Exactly solvable pieces for the mixed-spin (1/2, 3/2) Heisenberg model on a bond-depleted triangular lattice, J = (1, 1, 1)

Spins 1/2 (A and B sites) and 3/2 (C sites) sit on an infinite triangular lattice with 2/9 of its bonds removed. Its 2D cell has nine sites (A1, A2, B, C1 to C6), and C5(1,0) is C5 shifted by (1,0) cells. Each cell's 21 bonds form three symmetry classes:
class 1, J₁ = 1: C1–C4, C2–C3, C5–C6 (making dimers)
class 2, J₂ = 1: A1–C1, A1–C2, A1–C3, A1–C4, A1–C5(1,0), A1–C6(1,0), A2–C1(0,−1), A2–C2, A2–C3, A2–C4(0,−1), A2–C5, A2–C6 (making a connected net)
class 3, J₃ = 1: B–C1, B–C2, B–C3(−1,1), B–C4(−1,0), B–C5, B–C6(0,1) (making six-arm stars)
H = Σ J Sᵢ·Sⱼ counts each bond once, with ħ = 1. Bound the ground-state energy per site, e.

Decimal bounds are rounded outwards (lower ones down, upper ones up). Gaps and percentages come from the printed numbers.

Let cₖ be the mean of ⟨S·S⟩ over class k. The classes have 1/3, 4/3 and 2/3 bonds per site, so e = (1/3)c₁ + (4/3)c₂ + (2/3)c₃. An operator inequality on a small piece, averaged over its symmetry copies, constrains c₁, c₂ and c₃ in any state. Minimizing e under such constraints gives a lower bound. A piece's sites are numbered as listed, and a sum of spins shares its letter with its quantum number.

Single bonds allow −15/4 ≤ c₁ ≤ 9/4 for spins 3/2 and 3/2 and −5/4 ≤ c₂, c₃ ≤ 3/4 for spins 1/2 and 3/2, so e ≥ −15/4, with the optimum c = (−15/4, −5/4, −5/4).

Stars.
(a) On the four-arm star {C1, A1, B, A2(0,1), C4}, K = S₂+S₃+S₄+S₅ and T = S₁+K give S₁·K = (1/2)T(T+1) − (1/2)K(K+1) − 15/8, with minimum −6 at (K, T) = (3, 3/2) (next −9/2 at (2, 1/2), then −7/2 at (3, 5/2)). Its bonds 1–5 (class 1), 1–2, 1–4 (class 2) and 1–3 (class 3) give c₁ + 2c₂ + c₃ ≥ −6, which the last optimum's −15/2 violates.
(b) On the six-arm star {A1, C1, C2, C3, C4, C5(1,0), C6(1,0)}, K = S₂+…+S₇ and T = S₁+K give S₁·K = (1/2)T(T+1) − (1/2)K(K+1) − 3/8, with minimum −5 at (K, T) = (9, 17/2) (next −9/2 at (8, 15/2), then −4 at (7, 13/2)). Its six bonds of class 2 give 6c₂ ≥ −5, which the last optimum's −15/2 violates.
(c) The six-arm star {B, C1, C2, C5, C4(−1,0), C6(0,1), C3(−1,1)} has the levels of (b). Its six bonds of class 3 give 6c₃ ≥ −5, which the last optimum's −15/2 violates.
By (a), (b) and (c), e = (1/3)(c₁ + 2c₂ + c₃) + (1/9)(6c₂) + (1/18)(6c₃) ≥ −2 − 5/9 − 5/18 = −17/6, now at c = (−7/2, −5/6, −5/6).

Simplices.
(d) On the triangle {A1, C1, C4}, T = S₁+S₂+S₃ gives S₁·S₂ + S₁·S₃ + S₂·S₃ = (1/2)T(T+1) − 33/8, with minimum −15/4 at T = 1/2 (next −9/4 at 3/2, then 1/4 at 5/2). Its bonds 2–3 (class 1) and 1–2, 1–3 (class 2) give c₁ + 2c₂ ≥ −15/4, which the last optimum's −31/6 violates.
By (b), (c) and (d), e = (1/9)(6c₂) + (1/9)(6c₃) + (1/3)(c₁ + 2c₂) ≥ −5/9 − 5/9 − 5/4 = −85/36, now at c = (−25/12, −5/6, −5/6).

Complete multipartite pieces gain nothing, as c = (−25/12, −5/6, −5/6) still satisfies both inequalities kept for these pieces: 4c₂ ≥ −4, from equal weights on the square {A1, A2, C2, C3} (opposite corners first); and 2c₂ + 2c₃ ≥ −4, from equal weights on the square {A1, B, C1, C2} (opposite corners first).

Pieces with weighted inner bonds.
(e) On the three-triangle windmill {A1, C1, C4, C2, C3, C5(1,0), C6(1,0)}, K = S₂+S₃, L = S₄+S₅, M = S₆+S₇, N = K+L+M and T = S₁+N give 2S₁·N + S₆·S₇ + S₄·S₅ + S₂·S₃ = T(T+1) − N(N+1) + (1/2)M(M+1) + (1/2)L(L+1) + (1/2)K(K+1) − 12, with minimum −49/4 at (K, L, M, N, T) = (0, 0, 1, 1, 1/2), (0, 1, 1, 2, 3/2) and (1, 1, 1, 3, 5/2) (next −45/4), up to swapping like groups of sites. Its bonds 2–3, 4–5, 6–7 (class 1) and 1–2, 1–3, 1–4, 1–5, 1–6, 1–7 (class 2), counted with their weights, give 3c₁ + 12c₂ ≥ −49/4, which the last optimum's −65/4 violates.
By (c) and (e), e = (1/9)(6c₃) + (1/9)(3c₁ + 12c₂) ≥ −5/9 − 49/36 = −23/12, now at c = (−41/12, −1/6, −5/6).

Trial states give upper bounds.
Point the spins in a plane, with A1 at 0°, A2 at 0°, B at 75°, C1 at 285°, C2 at 255°, C3 at 105°, C4 at 150°, C5 at 285°, C6 at 150°, and turn them by 285° and 75° per cell along the two axes. Then c₁ = (3/2)cos 135° + (3/4)cos 150°, c₂ = (1/4)cos 75° + (1/4)cos 105° + (1/4)cos 150° and c₃ = (1/2)cos 150° + (1/4)cos 180°, so e ≤ −1.3140.
Put C2, C4 and C5 down and A1, A2, B, C1, C3 and C6 up, reversing with each step along the second axis. Then 3 of 3, 6 of 12 and 5 of 6 bonds are antiparallel, so c = (−9/4, 0, −1/2) and e ≤ −13/12 < −1.0833.
On each antiparallel bond, with i up and j down, now apply exp(−2iθ SˣᵢSʸⱼ), and write s = sin θ, u = cos θ. These gates commute, and a partner of spin S shortens a site's mean spin by u^(2S). Summing 2S over a site's partners gives m = 9 (A1, A2), 15 (B), 4 (C1, C3, C6), 6 (C2, C5) and 5 (C4). With g = uᵐ⁻¹, a gated bond's ⟨S·S⟩ is multiplied by gᵢgⱼ + s(gᵢ + gⱼ), and any other's by u^(2S) for each partner that its ends don't share:
  c₁ = −(3/4)u⁷ − (3/2)u⁸ − (9/4)su³ − (3/4)su⁴ − (3/2)su⁵
  c₂ = (5/16)u⁷ + (1/16)u⁸ − (1/16)u¹¹ − (1/16)u¹² − (1/4)u¹³ − (1/16)su³ − (1/16)su⁴ − (1/4)su⁵ − (3/8)su⁸
  c₃ = −(1/4)u¹⁷ − (1/8)u¹⁸ − (1/8)u¹⁹ − (1/4)su³ − (1/8)su⁴ − (1/4)su⁵ − (5/8)su¹⁴
At s = 0.2, c ≈ (−2.75657, −0.09874, −0.55724) and e ≤ −1.4220.
Or isolate the braced square {C2, C3, A1, A2}, the two-arm star {C1, B, C4} and the bond {C5, C6}, repeated in every cell. Rotation-averaged ground states make all other bonds vanish. On {C2, C3, A1, A2}, K = S₃+S₄ and T = S₁+S₂+K give S₁·S₂ + S₁·K + S₂·K = (1/2)T(T+1) − (1/2)K(K+1) − 15/4, with minimum −19/4 at (K, T) = (1, 0). On {C1, B, C4}, K = S₂+S₃ and T = S₁+K give S₁·K = (1/2)T(T+1) − (1/2)K(K+1) − 15/8, with minimum −9/2 at (K, T) = (2, 1/2). So e ≤ (−19/4 − 9/2 − 15/4)/9 = −13/9 < −1.4444.

Each row keeps the pieces above it, except in the last column. Gaps run from the exact fractions above to the −13/9 of the product of pieces, relative to its magnitude.
pieces added | inequalities kept for these pieces (the strongest for each left side) | e ≥ | gap | e ≥ from these and single bonds
single bonds | 6 | −3.7500 | 160% | −3.7500
stars | 9 | −2.8334 | 96% | −2.8334
simplices | 1 | −2.3612 | 63% | −2.9167
complete multipartite pieces | 2 | −2.3612 | 63% | −3.2500
pieces with weighted inner bonds | 30 | −1.9167 | 33% | −2.1945
The last column also rests on:
  for simplices, e = (2/3)c₂ + (2/3)c₃ + (1/3)(c₁ + 2c₂) ≥ −5/6 − 5/6 − 5/4 = −35/12
  for complete multipartite pieces, e = (1/3)c₁ + (1/6)(4c₂) + (1/3)(2c₂ + 2c₃) ≥ −5/4 − 2/3 − 4/3 = −13/4
  for pieces with weighted inner bonds, e = (2/3)c₃ + (1/9)(3c₁ + 12c₂) ≥ −5/6 − 49/36 = −79/36
Of the inequalities kept in all rows together, 35 aren't printed above, as no bound in the table needs them.

So −1.9167 ≤ e ≤ −1.4444. With e ≤ −13/9, single bonds and the lettered inequalities force c₁ ≤ 0.667; −0.834 ≤ c₂ ≤ 0.271; −0.834 ≤ c₃ ≤ −0.125.

Varying J₂ alone also uses:
  c₁ + c₃ ≥ −9/2, from equal weights on the two-arm star {C1, B, C4}
  3c₁ + 24c₂ ≥ −65/4, from weights 4 (1–2, 1–3, 1–4, 1–5, 1–6, 1–7) and 1 (2–3, 4–5, 6–7) on the three-triangle windmill {A1, C1, C4, C2, C3, C5(1,0), C6(1,0)}
The bound is then a broken line:
J₂ | optimal c | e ≥
0 to 1/2 | (−11/3, −1/24, −5/6) | −16/9 − (1/18)J₂
1/2 to 1 | (−41/12, −1/6, −5/6) | −61/36 − (2/9)J₂
1 to 2 | (−11/4, −1/3, −5/6) | −53/36 − (4/9)J₂